Quantum bond vibrations in the dianion of fulvene, C₆H₆²⁻

In a Su–Schrieffer–Heeger model without Coulomb terms, 8 π electrons in all, each of spin ½, move on 6 carbon atoms, bonded along 1–2–3–4–5–6–2. The one-electron matrix h has −t on each of the 6 bonds, and each t is the coordinate of its own untruncated oscillator, with the potential (t − 1)²/κ and the quantum ω. In units of an unstrained bond's hopping, κ = 0.5 and ω = 0.1. Enclose the ground energy E, counted from the free oscillators' zero-point energy.

Bounds are rounded outwards (lower ones down, upper ones up), and both terms of a bond's energy are rounded so as to lower it. The tables' gaps come from the printed numbers.

At t = 1, det(x + h) = (x − 1)(x² + x − 1)(x³ − 4x − 1). The occupied Hückel levels are −2.115, −1.000, −0.618, 0.254, which give −6.958. A Lewis structure that doubles 1–2, 3–4, at t = 1.5, gives E ≤ −2·2.5 = −5.

At any geometry the electrons' energy is at least −tr|X| + 2μ, with X = h − μ, and tr|X| ≤ tr(A + XA⁻¹X)/2 for every matrix A > 0. That is quadratic in the t's, so H lies above a set of softened harmonic oscillators. For μ = 0 and a diagonal A, each atom adds −A/2. A bond gains −ct², with c the mean of 1/A on its two atoms, and its ground energy is −c/(1 − κc) + (ω/2)(√(1 − κc) − 1).
A = 1.9, as in McClelland's bound, gives E ≥ −6·0.95 − 6(0.7143 + 0.0071) = −10.0284. Better, take A = 1.4 on the one atom with one bond, 1.9 on the four atoms with two bonds and 2.3 on the one atom with three bonds:
one bond of type 1–3: c = 185/322, 1 − κc = 459/644, energy −0.8062 − 0.0078
three bonds of type 2–2: c = 10/19, 1 − κc = 14/19, energy −0.7143 − 0.0071
two bonds of type 2–3: c = 210/437, 1 − κc = 332/437, energy −0.6326 − 0.0065
So E ≥ −(1·1.4 + 4·1.9 + 1·2.3)/2 − 1·0.814 − 3·0.7214 − 2·0.6391 = −9.9064.

From above, relaxing the bonds to t = 1 + κp, with p the bond order, moves the levels to −2.73, −1.28, −0.78, 0.30, at an elastic cost of 1.022. From the unrounded levels, that determinant gives E ≤ −7.977, and mixing in states with one phonon and one electron–hole pair gives E ≤ −7.993 (20 ms). The unrounded levels' HOMO–LUMO gap goes from 1.364 to 1.824. The tables give upper minus lower bound relative to the upper bound's gain over Hückel, here 1.035. The choice A = |X|, with μ at the Fermi level, makes the inequality exact at one geometry. At the relaxed one its diagonal is 1.48, 2.23, 1.92, 1.93, 1.93, 1.92. The first two rows are worked above, and each later bound is a separate certificate with a full matrix A.
A | E ≥ | gap
a number | −10.0284 | 197%
by number of bonds | −9.9064 | 185%
|X| with every t ≈ 1.29 | −8.040 | 4.5%
|X| at the relaxed geometry | −8.035 | 4.1%
optimized (80 ms) | −8.034 | 4.0%

At the relaxed geometry the comparison potential touches the true one and is convex, so for classical nuclei that geometry is the global minimum (to 10⁻⁶ in energy). The optimized A leaves frequencies of 0.77, 0.81, 0.81, 0.82, 0.84, 0.85 times ω. Against the determinant it loses 0.057, 0.51% of that in the potential's minimum and 99.49% in zero-point energy, while the phonon admixture gains 0.016. Uncertified:
bonds | Hückel p | relaxed t | mean t in the lower bound
1–2 | 0.47 | 1.23 | 1.23
2–3, 2–6, 3–4, 5–6 | 0.58 | 1.29 | 1.29
4–5 | 0.68 | 1.34 | 1.34

one change | range of relaxed t | E ≥, relaxed A | E ≥, optimized A | E ≤ | gap
ω = 0.03 | as above | −7.995 | −7.995 | −7.982 | 1.3%
ω = 0.3 | as above | −8.147 | −8.143 | −8.021 | 11%
ω = 0.5 | as above | −8.260 | −8.250 | −8.045 | 19%
ω = 1 | as above | −8.541 | −8.510 | −8.093 | 37%
κ = 0.1 | 1.05 to 1.07 | −7.1744 | −7.1743 | −7.1653 | 4.3%
κ = 0.2 | 1.09 to 1.14 | −7.391 | −7.390 | −7.372 | 4.3%
κ = 0.3 | 1.14 to 1.20 | −7.606 | −7.605 | −7.579 | 4.2%
κ = 1.2 | 1.51 to 1.83 | −9.524 | −9.522 | −9.439 | 3.3%
κ = 1.5 | 1.62 to 2.03 | −10.160 | −10.157 | −10.057 | 3.2%